Building a superpotential for an algebraically screened charge, one function at a time

In the continuum in three dimensions, H = −½∇² + V(r) in atomic units, with V(r) = −1/(r(1 + 0.1r)³). Bound the lowest level E with ℓ = 0 by factorizing H. Errors are relative to the binding energy.

Bounds are rounded outwards (lower ones down, upper ones up). Errors come from the printed numbers, unless stated otherwise; those marked "under" are worst cases, rounded up.

For ℓ = 0 and any φ(r), let A = d/dr − 1/r + φ. On reduced radial functions H = ½A†A + L, where L = V + ½(φ′ + 2φ/r − φ²), so E ≥ inf L (Barta), as A†A ≥ 0. If the solution of Au = 0 has a finite norm and energy, it gives the upper bound ⟨L⟩. Maximizing inf L is a convex problem. Of 27 candidate terms, each step adds the one that does best and can be rounded and proved in interval arithmetic, with near ties going to the shorter formula. A few of the others, picked by rank, are compared with it, using unrounded and uncertified optima. The tables give each step's bounds, L at a few radii, and the time to round and prove the lower bound. Errors are measured from the middle of the node count's interval.

1. Alone, 1/(5 + r) leaves an error of 25%. Using e^(−0.2r) instead would make it 1.2 times as large, and using a constant instead would make it 3.7 times as large. With φ = 6/(5 + r), L = −1/(r(1 + 0.1r)³) + 6/(r(5 + r)) − 21/(5 + r)² ≥ −0.336, tightest at r ≈ 1.1. Here u = r (5 + r)⁻⁶.
2. Adding a constant removes 97% of the error. That gain would be 98% as large with r e^(−0.2r), 89% with e^(−0.5r) and under 1% with 1/r. With φ = 1.39/(5 + r) + 0.7287, L = 0.7287/r − 0.265501845 − 1/(r(1 + 0.1r)³) + 1.39/(r(5 + r)) − 1.012893/(5 + r) − 1.66105/(5 + r)² ≥ −0.2715, tightest at r ≈ 0.91 and 17. Here u = r (5 + r)^(−1.39) exp(−0.7287r).
3. Adding r e^(−0.5r) removes 95% of the error. That gain would be 98% as large with e^(−0.5r), 92% with 1/(2 + r) and under 1% with 1/r. With φ = 1.3604/(5 + r) + 0.72793 + 0.0078r e^(−0.5r), L = 0.72793/r − 0.26494104245 − 1/(r(1 + 0.1r)³) + 1.3604/(r(5 + r)) − 0.990275972/(5 + r) + 0.0117e^(−0.5r) − 0.007627854r e^(−0.5r) − 1.60554408/(5 + r)² − 0.01061112r e^(−0.5r)/(5 + r) − 0.00003042r²e^(−r) ≥ −0.269873, tightest at r ≈ 1.4 and 19.
4. Adding r e^(−0.2r) removes 72% of the error. That gain would be 96% as large with r/√(25 + r²). With φ = 1.366/(5 + r) + 0.72698 + 0.00665r e^(−0.5r) + 0.000935r e^(−0.2r), φ′ = −1.366/(5 + r)² + 0.003325(2 − r)e^(−0.5r) + 0.000187(5 − r)e^(−0.2r) and L ≥ −0.269811, tightest at r ≈ 0.55 and 2.1.
5. Adding r e^(−r) removes 99% of the error. That gain would be 97% as large with e^(−r). With φ = 1.378/(5 + r) + 0.724403 + 0.005294r e^(−0.5r) + 0.00209587r e^(−0.2r) + 0.0011915r e^(−r), φ′ = −1.378/(5 + r)² + 0.002647(2 − r)e^(−0.5r) + 0.000419174(5 − r)e^(−0.2r) + 0.0011915(1 − r)e^(−r) and L ≥ −0.2697875, tightest at r ≈ 0.40, 1.5 and 3.6.

A validated node count gives −0.269787204 < E < −0.269787203.
step | lower | error | upper | error | L(0.2) | L(0.7) | L(1.4) | L(2.6) | L(5) | time
1 | −0.336 | 25% | −0.2628 | 2.6% | 0.281 | −0.309 | −0.325 | −0.252 | −0.149 | 10 ms
2 | −0.2715 | 0.63% | −0.2697859 | 0.00048% | −0.2533 | −0.2711 | −0.2708 | −0.2692 | −0.2691 | 40 ms
3 | −0.269873 | 0.032% | −0.269787148 | 0.000021% | −0.269804 | −0.269821 | −0.269872 | −0.269711 | −0.269100 | 0.1 s
4 | −0.269811 | 0.0088% | −0.2697872012 | under 2×10⁻⁶% | −0.269550 | −0.269806 | −0.269798 | −0.269799 | −0.269630 | 0.1 s
5 | −0.2697875 | 0.00011% | −0.2697872031 | under 4×10⁻⁷% | −0.26978541 | −0.26978725 | −0.26978748 | −0.26978724 | −0.26978434 | 0.2 s

Refitting without one term multiplies the final unrounded error by 820000 (1/(5 + r)), 2500 (a constant), 140 (r e^(−0.5r)), 190 (r e^(−0.2r)) and 82 (r e^(−r)). At step 4 the dual optimum (uncertified), the lowest-energy distribution that these terms can't rule out, puts probabilities 0.3518, 0.6425 and 0.0057 at r ≈ 0.551, 2.12 and 13.7. Its ⟨r⟩ ≈ 1.63 and ⟨V⟩ ≈ −0.714 compare with the true 1.62 and −0.714.